²¹F in the d5/2–s1/2 shell model with a Gaussian force

²¹F is modelled as one proton and four neutrons outside an inert ¹⁶O core, in the finite basis of the orbits 0d5/2 and 1s1/2 at ε = 0 and 0.9 MeV. They interact only through the force v exp(−r₁₂²/b²), for oscillator orbitals of length b, with v = −36, −24, 0 and 0 MeV in triplet-even, singlet-even, triplet-odd and singlet-odd states. Bound the ground-state energy E, the lowest of 77 levels.

Bounds are rounded outwards (lower ones down, upper ones up). Gaps come from the printed numbers.

Diagonal elements of the interaction V, in MeV:
d5/2–d5/2, J = 0…5: −1.98, −1.74, −0.71, −1.44, −0.38, −2.82
d5/2–s1/2, J = 2, 3: −1.11, −2.78 (T = 0) and −1.11, 0 (T = 1)
s1/2–s1/2, J = 0, 1: −1.95, −2.93
Between J = 0 pairs in d5/2, s1/2, V ≈ [−1.98, −0.64; −0.64, −1.95].

Average over all determinants of protons (d5/2)¹, neutrons (d5/2)⁴. Pair counts times means of the unrounded V, isospin 0 then 1, are (7/3)·(−2.207) + (23/3)·(−0.595) for d5/2–d5/2. With Σε = 0, this centroid gives E ≤ −9.71.

H is the sum over 10 pairs of V + (ε₁ + ε₂)/4, whose lowest eigenvalues, with their (J, T), are at least −3.147 (3, 0), −2.866 (1, 0), −2.823 (5, 0) and −2.430 (0, 1). So E ≥ 10·(−3.147) ≥ −31.47.

Minimizing ⟨H⟩ over two-body density matrices that obey necessary conditions gives a lower bound. Coupled to good angular momentum, the matrix has 16 entries, with ⟨T²⟩ ≥ 15/4. D, Q and G require ⟨O†O⟩ ≥ 0 for O = aa, a†a† and a†a, and T1 and T2 require ⟨O†O + OO†⟩ ≥ 0 for a†a†a† and a†a†a, in blocks labelled by the rank and isospin of O. Where a row's optimum clearly violates a block not yet imposed, one is named. The last row gives up isospin averaging, to fix exactly Z = 1 valence proton.
conditions | blocks, largest size | E ≥ | gap | violated eigenvalue | time
D | 8, 2 | −26.09 | 423% | G(1, 0): −0.86 | 9 ms
DQ | 16, 2 | −26.09 | 423% | G(1, 0): −0.86 | 20 ms
DG | 20, 3 | −16.03 | 102% | T2(3/2, 1/2): −0.15 | 30 ms
DQG | 28, 3 | −16.03 | 102% | T2(3/2, 1/2): −0.15 | 20 ms
+T1 | 40, 6 | −16.03 | 102% | T2(3/2, 1/2): −0.15 | 60 ms
+T2 | 55, 18 | −14.82 | 63% | – | 0.1 s
+sharp Z | 62, 36 | −13.19 | 11% | – | 0.3 s
From above, Hartree–Fock (80 ms) gives −11.96 and diagonalization (77 states, 10 ms) gives −12.84. So −13.19 ≤ E ≤ −12.84 MeV, with the lower bound from the +sharp Z row, whose own certificate isn't printed. Gaps to that upper bound are shares of 3.13 MeV, the trial state's gain below the centroid.

In the trial state, the DQG certificate's squares make up its gap of 3.19 MeV (D 54%, G 46%). Of its 12 G blocks, these matter most. Listed, from unrounded values, are the lowest eigenvalue at the DQ optimum, the MeV lost if the block is dropped, its squares' value in the trial state, and the main transitions in its leading square.
block | eigenvalue | loss | value | transitions
(1, 0) | −0.86 | 2.3 | 0.73 | 83% d5/2→d5/2, 17% s1/2→s1/2
(3, 0) | −0.68 | 1.2 | 0.67 | 43% d5/2→d5/2, 34% s1/2→d5/2, 23% d5/2→s1/2
(5, 0) | −0.56 | 0.019 | 0.08 | 100% d5/2→d5/2

The orbits' occupations (uncertified), and the number of pairs in the fullest J = 0 isotriplet, with I the total spin:
optimum | d5/2 | s1/2 | pairs | ⟨I²⟩
DQ | 3.32 | 1.68 | 7.50 | −60.9
DQG | 4.00 | 1.00 | 1.86 | 0.0
+T1 | 4.00 | 1.00 | 1.86 | 0.0
+T2 | 3.57 | 1.43 | 1.75 | 0.1
Hartree–Fock | 4.40 | 0.60 | 0.68 | 15.2
diagonalization | 4.32 | 0.68 | 1.23 | 8.8
The +T2 optimum is still no state, as an odd number of nucleons has ⟨I²⟩ ≥ 3/4.

Neighbouring nuclei, with the same H, have these two lower bounds and upper bound:
nucleus | DQG | +T2, proton number fixed exactly | E ≤
¹⁹F | −7.78 | −6.99 | −6.78
²⁰F | −12.13 | −10.08 | −9.25
²¹F | −16.03 | −13.19 | −12.84
²²F | −20.07 | −16.31 | −15.19
²³F | −24.27 | −19.54 | −19.32
Removing a neutron from ²¹F changes E by 2.76 to 3.94 MeV. E(²⁰F) + E(²²F) − 2E(²¹F) is between −0.71 and 1.94, which leaves its sign open.